Order of two Bloch levels at Z in a tetragonal lattice with space group P4̄2₁m

A particle in the infinite continuum has H = −∇² + V, with

V = 0.4 C₁ − 0.4 C₂ + 0.3 C₃ − 0.2 C₄
C₁ = cos z
C₂ = cos x cos y
C₃ = cos x sin z − cos y sin z
C₄ = sin 2x sin y − sin x sin 2y

The coordinates are the phases bᵢ·r of the cell's reciprocal basis, so ∇² = ∂x² + ∂y² + 1.5∂z², with energies in units of ħ²b₁²/2m. Reciprocal vectors G = (h, j, l) have integer entries, and |G|² = h² + j² + 1.5l².

At Bloch vector k = (0, 0, 1/2), sector A is even under (x, y, z) → (−x + π, y + π, −z) and (−y + π, −x + π, z). Sector B is even under (−y + π, −x + π, z), and odd under (−x + π, y + π, −z). Bound their lowest levels, E_A and E_B, and Δ = E_B − E_A.

Bounds and percentage ranges are rounded outwards (lower limits down, upper ones up). Percentages, and bounds on Δ for this V, come from the printed numbers.

Term by term V ≥ −(0.4×1 + 0.4×1 + 0.3×2 + 0.2×2) = −1.8, and subdividing the cell proves V ≥ v = −0.801.

Sector A has symmetrized waves of kinetic energy 0.375, 1.375, 2.375, …, of which 13 are needed.

function | kinetic energy t | mean square
f₁ = cos(z/2) | 0.375 | 1/2
f₂ = cos x sin(z/2) − cos y sin(z/2) | 1.375 | 1/2
f₃ = cos x cos y cos(z/2) | 2.375 | 1/8
f₄ = sin x sin y sin(z/2) | 2.375 | 1/8
f₅ = cos(3z/2) | 3.375 | 1/2
f₆ = cos 2x cos(z/2) + cos 2y cos(z/2) | 4.375 | 1/2
f₇ = cos x sin(3z/2) − cos y sin(3z/2) | 4.375 | 1/2
f₈ = sin 2x sin y cos(z/2) − sin x sin 2y cos(z/2) | 5.375 | 1/4
f₉ = cos 2x cos y sin(z/2) − cos x cos 2y sin(z/2) | 5.375 | 1/4
f₁₀ = cos x cos y cos(3z/2) | 5.375 | 1/8
f₁₁ = cos 2x cos(3z/2) + cos 2y cos(3z/2) | 7.375 | 1/2
f₁₂ = sin 2x sin 2y sin(z/2) | 8.375 | 1/8
f₁₃ = sin 3x sin y sin(z/2) + sin x sin 3y sin(z/2) | 10.375 | 1/4

C₁f₁ = (1/2) f₁ + (1/2) f₅
C₂f₁ = f₃
C₃f₁ = (1/2) f₂ + (1/2) f₇
C₄f₁ = f₈
Vf₁ = 0.2 f₁ + 0.15 f₂ − 0.4 f₃ + 0.2 f₅ + 0.15 f₇ − 0.2 f₈
C₁f₂ = −(1/2) f₂ + (1/2) f₇
C₂f₂ = −(1/2) f₂ + (1/2) f₉
C₃f₂ = (1/2) f₁ − f₃ − (1/2) f₅ + (1/4) f₆ + f₁₀ − (1/4) f₁₁
C₄f₂ = f₄ − f₁₂ + (1/2) f₁₃
Vf₂ = 0.15 f₁ − 0.3 f₃ − 0.2 f₄ − 0.15 f₅ + 0.075 f₆ + 0.2 f₇ − 0.2 f₉ + 0.3 f₁₀ − 0.075 f₁₁ + 0.2 f₁₂ − 0.1 f₁₃

So f₁ has energy θ = 0.375 + 0.2 = 0.575, and squared couplings (after normalization) w₂ = 0.15² = 0.0225, w₃ = 0.4²/4 = 0.04, w₅ = 0.2² = 0.04, w₇ = 0.15² = 0.0225 and w₈ = 0.2²/2 = 0.02. Orthogonal to f₁ and f₂, H ≥ t + v ≥ 2.375 − 0.801 = 1.574. So E = 0.487 is a lower bound if the Schur complement of H − E on f₁ and f₂ is nonnegative. Each other function lowers that by at most the product of its couplings over t + v − E, which leaves 1/2 × [[a, b], [b, c]], with
a = 0.088 − 0.04/1.087 − 0.04/2.087 − 0.0225/3.087 − 0.02/4.087 ≥ 0.0198
c = 0.888 − 0.0325/1.087 − 0.0225/2.087 − 0.045625/3.087 − 0.0425/4.087 − 0.005625/6.087 − 0.01/7.087 − 0.005/9.087 ≥ 0.8192
|b| = |0.15 − 0.03/1.087 + 0.03/2.087 − 0.03/3.087| ≤ 0.1271
As a > 0 and ac ≥ b², E_A ≥ 0.487. From above, f₁ + u f₂ has energy (0.575 + 0.3 u + 1.375 u²)/(1 + u²), and u = −0.18 gives E_A ≤ 0.548.

Sector B starts at t = 0.375, 1.375, 2.375, …, of which 13 are needed.

function | t | mean square
g₁ = sin(z/2) | 0.375 | 1/2
g₂ = cos x cos(z/2) − cos y cos(z/2) | 1.375 | 1/2
g₃ = sin x sin y cos(z/2) | 2.375 | 1/8
g₄ = cos x cos y sin(z/2) | 2.375 | 1/8
g₅ = sin(3z/2) | 3.375 | 1/2
g₆ = cos 2x sin(z/2) + cos 2y sin(z/2) | 4.375 | 1/2
g₇ = cos x cos(3z/2) − cos y cos(3z/2) | 4.375 | 1/2
g₈ = cos 2x cos y cos(z/2) − cos x cos 2y cos(z/2) | 5.375 | 1/4
g₉ = sin 2x sin y sin(z/2) − sin x sin 2y sin(z/2) | 5.375 | 1/4
g₁₀ = cos x cos y sin(3z/2) | 5.375 | 1/8
g₁₁ = cos 2x sin(3z/2) + cos 2y sin(3z/2) | 7.375 | 1/2
g₁₂ = sin 2x sin 2y cos(z/2) | 8.375 | 1/8
g₁₃ = sin 3x sin y cos(z/2) + sin x sin 3y cos(z/2) | 10.375 | 1/4

C₁g₁ = −(1/2) g₁ + (1/2) g₅
C₂g₁ = g₄
C₃g₁ = (1/2) g₂ − (1/2) g₇
C₄g₁ = g₉
Vg₁ = −0.2 g₁ + 0.15 g₂ − 0.4 g₄ + 0.2 g₅ − 0.15 g₇ − 0.2 g₉
C₁g₂ = (1/2) g₂ + (1/2) g₇
C₂g₂ = −(1/2) g₂ + (1/2) g₈
C₃g₂ = (1/2) g₁ − g₄ + (1/2) g₅ + (1/4) g₆ − g₁₀ + (1/4) g₁₁
C₄g₂ = g₃ − g₁₂ + (1/2) g₁₃
Vg₂ = 0.15 g₁ + 0.4 g₂ − 0.2 g₃ − 0.3 g₄ + 0.15 g₅ + 0.075 g₆ + 0.2 g₇ − 0.2 g₈ − 0.3 g₁₀ + 0.075 g₁₁ + 0.2 g₁₂ − 0.1 g₁₃

Here θ = 0.375 − 0.2 = 0.175, and w₂ = 0.15² = 0.0225, w₄ = 0.4²/4 = 0.04, w₅ = 0.2² = 0.04, w₇ = 0.15² = 0.0225 and w₉ = 0.2²/2 = 0.02. Keeping g₁ and g₂, with E = 0.1105 below 2.375 − 0.801:
a = 0.0645 − 0.04/1.4635 − 0.04/2.4635 − 0.0225/3.4635 − 0.02/4.4635 ≥ 0.00995
c = 1.6645 − 0.0325/1.4635 − 0.0225/2.4635 − 0.045625/3.4635 − 0.0425/4.4635 − 0.005625/6.4635 − 0.01/7.4635 − 0.005/9.4635 ≥ 1.60772
|b| = |0.15 − 0.03/1.4635 − 0.03/2.4635 + 0.03/3.4635| ≤ 0.12599
As a > 0 and ac ≥ b², E_B ≥ 0.1105. From above, g₁ + u g₂ has energy (0.175 + 0.3 u + 1.775 u²)/(1 + u²), and u = −0.093 gives E_B ≤ 0.1611.

So far −0.4375 ≤ Δ ≤ −0.3259, which already puts B lower. Now let P project on a sector's n functions of least kinetic energy, listed above or not. Ritz's upper bound ignores the rest. Schur's lower bound keeps the couplings to them, but lowers V to −0.801 among them. Aronszajn's lowers W = V + 0.801 ≥ 0 to WP(PWP)⁻¹PW, and also bounds the second level, which Temple's inequality needs.

sector | n | Ritz (upper) | Schur | Aronszajn | Temple | (upper − best lower)/splitting | time
A | 1 | 0.58 | 0.38 | 0.40 | −0.64 | 47% | 4 ms
A | 4 | 0.534 | 0.501 | 0.502 | 0.431 | 8.3% | 4 ms
A | 11 | 0.50964 | 0.50941 | 0.50942 | 0.50756 | 0.057% | 4 ms
A | 25 | 0.5094456 | 0.5094389 | 0.5094390 | 0.5093450 | 0.0017% | 6 ms
B | 1 | 0.175 | 0.076 | 0.089 | −0.137 | 22% | 4 ms
B | 4 | 0.144 | 0.118 | 0.119 | 0.092 | 6.5% | 4 ms
B | 11 | 0.12408 | 0.12395 | 0.12395 | 0.12339 | 0.034% | 5 ms
B | 25 | 0.1239713 | 0.1239630 | 0.1239631 | 0.1239035 | 0.0021% | 6 ms
B | 56 | 0.12396350 | 0.12396349 | 0.12396349 | 0.12396341 | 2.6×10⁻⁶% | 10 ms

Hence −0.38548211 ≤ Δ ≤ −0.38547550, and B is lower. Among all the levels at this k (uncertified), E_A is band 2 and E_B is band 1.

First-order perturbation theory gives Δ = −0.4. Second order gives 0.575 − 0.0225/1 − 0.04/2 − 0.04/3 − 0.0225/4 − 0.02/5 ≈ 0.50954 for A, which is provably too high, by 0.024% to 0.027% of |Δ|. For B it gives 0.175 − 0.0225/1 − 0.04/2 − 0.04/3 − 0.0225/4 − 0.02/5 ≈ 0.10954, which is provably too low, by about 3.7% of |Δ|.

By Hellmann–Feynman, ⟨C⟩ is a level's slope in that term's amplitude. The means in the converged states are uncertified, and the last column is proved.

term | mean in f₁ | in state A | in g₁ | in state B | Δ without the term
C₁ | 1/2 | 0.40 | −1/2 | −0.55 | [−0.000001, 0.000001]
C₂ | 0 | 0.07 | 0 | 0.08 | [−0.376, −0.375]
C₃ | 0 | −0.19 | 0 | −0.10 | [−0.399, −0.398]
C₄ | 0 | 0.04 | 0 | 0.04 | [−0.386, −0.385]